Bounds from concavity in the Hubbard model on a branched chain with five sites per cell at n = 2/5

Spin-½ electrons move on an infinite one-dimensional lattice with sites A, B, C, D and E in each cell. Each cell's bonds, with the far end's cell offset in brackets, are of three types:
  α: A–B, A–D
  β: B–E, C–D
  γ: A–A(1)
Coordination numbers are 4 for A, 2 for B and D, and 1 for C and E.

  H = −Σ_bonds t T_ij + Σ_sites U d_i,

with T_ij = Σ_σ (c†_iσ c_jσ + h.c.), n_i = n_i↑ + n_i↓ and d_i = n_i↑ n_i↓. Here t = 1 and U = 4. There are n = 2/5 electrons per site, or 2 per cell, and e is the ground-state energy per site. What do energy bounds at other values of U prove about w = ⟨∂H/∂U⟩ per site, in any ground state at U = 4?

Bounds on e and w are rounded outwards (lower ones down, upper ones up). Gaps come from the printed numbers.

Here w = 0.2⟨d_i on A⟩ + 0.4⟨d_i on B and D⟩ + 0.4⟨d_i on C and E⟩, averaged over equivalent terms. The ground state at U = 4 is a trial state at any other U, so e(U) ≤ e(4) + (U − 4)w. A lower bound at a larger U therefore limits w from below, and one at a smaller U from above.

Lower bounds come from Anderson's argument. In a symmetry-averaged state equivalent terms have equal means, so one cell of H − μ Σ n_i has the same mean as any cluster operator h with the same total coefficient for each type of term. That mean is at least the lowest level of h over all particle numbers. The equivalent sites are B ~ D and C ~ E. The coefficients are optimized on the sites A0 B0 E0 A1, and then on A0 B0 A1 B1 C1 D1 E1 A2, there with T_ij and S_i·S_j allowed on further pairs (S_i the spin at i), in 24 s a point. Sites are named by position, so B1 is site B of cell 1. Upper bounds are from matrix-product states of bond dimension up to 56. The gap between the two is given relative to the energy that the upper bound gains over uncorrelated sites, filled at random so as to minimize just the on-site terms. These have energy 0.

At U = 4, with sites numbered from 1 as listed, the coefficients on four sites, at μ = −0.93, round to
  h = −2 T_12 − 2 T_23 − T_14 + 3.93 d_1 + 0.07 d_4 + 8 d_2 + 8 d_3 + 0.72 n_1 + 0.21 n_4 + 1.86 n_2 + 1.86 n_3.
With 0, 1, 2, … electrons the lowest levels are about 0.00, −1.59, −2.312, −1.99, −1.13, 1.74, 7.20, 17.15, 29.30. The proved minimum gives e ≥ [−2.3125 − 0.93 × 2]/5 = −0.8345.

At U = 8, the coefficients on four sites, at μ = −1.06, round to
  h = −2 T_12 − 2 T_23 − T_14 + 7.1 d_1 + 0.9 d_4 + 16 d_2 + 16 d_3 + 0.52 n_1 + 0.54 n_4 + 2.12 n_2 + 2.12 n_3.
The levels are about 0.00, −1.53, −1.766, −0.85, 0.98, 4.64, 13.04, 30.32, 50.60. The proved minimum gives e ≥ [−1.7663 − 1.06 × 2]/5 ≥ −0.7773.

The table's other lower bounds, including all those on 8 sites, come from separate certificates that are not shown. Unless stated otherwise, what follows uses the better lower bound in each row.
U | lower bound, 4 sites | lower bound, 8 sites | upper bound | gap
0 | −0.9606 | −0.7742 | – | –
1 | −0.9161 | −0.7352 | – | –
2 | −0.8824 | −0.7103 | −0.6925 | 2.6%
3 | −0.8560 | −0.6928 | – | –
4 | −0.8345 | −0.6799 | −0.6590 | 3.2%
6 | −0.8016 | −0.6622 | – | –
8 | −0.7773 | −0.6510 | −0.6300 | 3.3%
12 | −0.7443 | −0.6379 | – | –
16 | −0.7255 | −0.6306 | – | –

The chords from U = 4 are:
  to 0: w ≤ (−0.6590 + 0.7742)/4 ≤ 0.029
  to 1: w ≤ (−0.6590 + 0.7352)/3 ≤ 0.026
  to 2: w ≤ (−0.6590 + 0.7103)/2 ≤ 0.026
  to 3: w ≤ (−0.6590 + 0.6928) ≤ 0.034
  to 6: w ≥ (−0.6622 + 0.6590)/2 ≥ −0.002
  to 8: w ≥ (−0.6510 + 0.6590)/4 ≥ 0.002
  to 12: w ≥ (−0.6379 + 0.6590)/8 ≥ 0.002
  to 16: w ≥ (−0.6306 + 0.6590)/12 ≥ 0.002
So 0.002 ≤ w ≤ 0.026, from U = 12 and 1. The trial state has 0.012 (uncertified). With four sites the range is −0.006 to 0.076. The short chord to 6 is not the best, and over so small a step the gap 0.0209 amounts to 0.010 in w.

At U = 2 the best chords go to 6 and 0: w ≥ (−0.6622 + 0.6925)/4 ≥ 0.007 and w ≤ (−0.6925 + 0.7742)/2 ≤ 0.041, against 0.023 in the trial state.
At U = 8 the best chords go to 16 and 4: w ≥ (−0.6306 + 0.6300)/8 ≥ −0.001 and w ≤ (−0.6300 + 0.6799)/4 ≤ 0.013, against 0.004 in the trial state.
These two ranges overlap, so they do not prove that w changes at all. Concavity also fills in the table: e(5) is at least the average of −0.6799 and −0.6622, so at least −0.6711, and at most −0.6590 + 1 × (0.026) ≤ −0.6330.